Temple and Schur bounds for Fe₄ as a butterfly

All 4 sites are Fe³⁺ (s = 5/2). H = Σ J Sᵢ·Sⱼ over 5 bonds (model values, cm⁻¹):
J = 30 on 1–2
J = 20 on 1–3, 2–3
J = 10 on 1–4, 2–4
Bound E(S), the lowest energy of total spin S, and find the ground state's spin.

Bounds are rounded outwards (lower ones down, upper ones up), and the squared elements w and the terms of Schur's sum are rounded up. Errors and differences come from the printed numbers.

With S(…) summing spins, H is H₀ = 30 S₁·S₂ + 20 S(1,2)·S₃ + 10 S(1,2,3)·S₄ plus V = −10 S₃·S₄. If S(1,2) and S(1,2,3) have spins a and b, H₀ has Kambe's levels ε = 5 a(a+1) + 5 b(b+1) + 5 S(S+1) − 393.75. Also −10 S₃·S₄ ≥ −10×(5/2)×(5/2) = −62.5.

By Weyl, a sector's nth level is at least its nth ε − 62.5; ρ is this bound for n = 2. Its first Kambe state has ⟨H⟩ = η ≥ E, where each bond of V adds J × projection factors × the dot product of the groups it joins. V's squared elements w to other states follow from 6j symbols, and only nonzero ones are listed. Temple gives E ≥ η − Σw/(ρ − η) if η < ρ. The Schur complement gives E ≥ L if L < ρ and Σ w/(ε − 62.5 − L) ≤ η − L.

S = 4, 24 multiplets: (a, b) = (1, 3/2) at ε = −265, (0, 5/2) at −250, (2, 3/2) at −245, (1, 5/2) at −240, …
  η = −265 − 10×(7/5)×(15/4) = −317.5, and ρ = −312.5.
  To (1, 5/2) at −240: w = 10²×14/3 < 466.7
  Temple: E ≥ −317.5 − 466.7/5 ≥ −410.84, worse than Weyl's −327.5.
  Schur: L = −332.87 works, as 466.7/30.37 ≤ 15.368 ≤ 15.37. Weyl's −327.5 is better.

S = 3, 24 multiplets: (a, b) = (1, 3/2) at ε = −305, (2, 1/2) at −300, (0, 5/2) at −290, (2, 3/2) at −285, …
  η = −305 − 10×(7/5)×(−1/4) = −301.5, and ρ = −362.5.
  To (1, 5/2) at −280: w = 10²×126/25 = 504
  Temple fails, as η ≥ ρ.
  Schur: L = −362.51 works, as 504/20.01 ≤ 25.188 ≤ 61.01. Only L < ρ stops L from rising, although V doesn't couple the first state to the second.

S = 2, 21 multiplets: (a, b) = (1, 3/2) at ε = −335, (2, 1/2) at −330, (0, 5/2) at −320, (2, 3/2) at −315, …
  η = −335 − 10×(7/5)×(−13/4) = −289.5, and ρ = −392.5.
  To (1, 5/2) at −310: w = 10²×84/25 = 336
  Temple fails, as η ≥ ρ.
  Schur: L = −392.51 works, as 336/20.01 ≤ 16.792 ≤ 103.01. Only L < ρ stops L from rising, although V doesn't couple the first state to the second.

S = 1, 15 multiplets: (a, b) = (1, 3/2) at ε = −355, (0, 5/2) at −340, (2, 3/2) at −335, (1, 5/2) at −330, …
  η = −355 − 10×(7/5)×(−21/4) = −281.5, and ρ = −402.5.
  To (1, 5/2) at −330: w = 10²×98/75 < 130.7
  Temple fails, as η ≥ ρ.
  Schur: L = −402.51 works, as 130.7/10.01 ≤ 13.057 ≤ 121.01. Only L < ρ stops L from rising, although V doesn't couple the first state to the second.

Diagonalization certifies −324.1383 ≤ E(4) ≤ −324.1382. Errors from that upper end, relative to η − E ≈ −317.5 + 324.1382 = 6.6382, with Schur and Ritz keeping the lowest Kambe states exactly:
  Weyl: ≥ −327.5 (51%)
  Temple: ≥ −410.84 (1306%)
  1 to 3 states: ≥ −332.87 (132%), ≤ −317.5 (100%)
  5 states: ≥ −324.49 (5.3%), ≤ −323.90 (3.6%)
  9 states: ≥ −324.1383 (<0.01%), ≤ −324.1382 (<0.01%)
Second-order perturbation theory, −317.5 − 466.7/25 ≈ −336.17, is too low by 181% of η − E.

For other spins Weyl gives E(0) ≥ −412.5 from (0, 5/2), E(5) ≥ −262.5 from (0, 5/2), E(6) ≥ −157.5 from (1, 7/2), and no less for the rest. Schur improves that to E(0) ≥ −402.51. That leaves S = 0, 1, 2, 3 and 4 open. Certified diagonalization puts 2 and 3 lowest, tied to rounding at −355.012 cm⁻¹.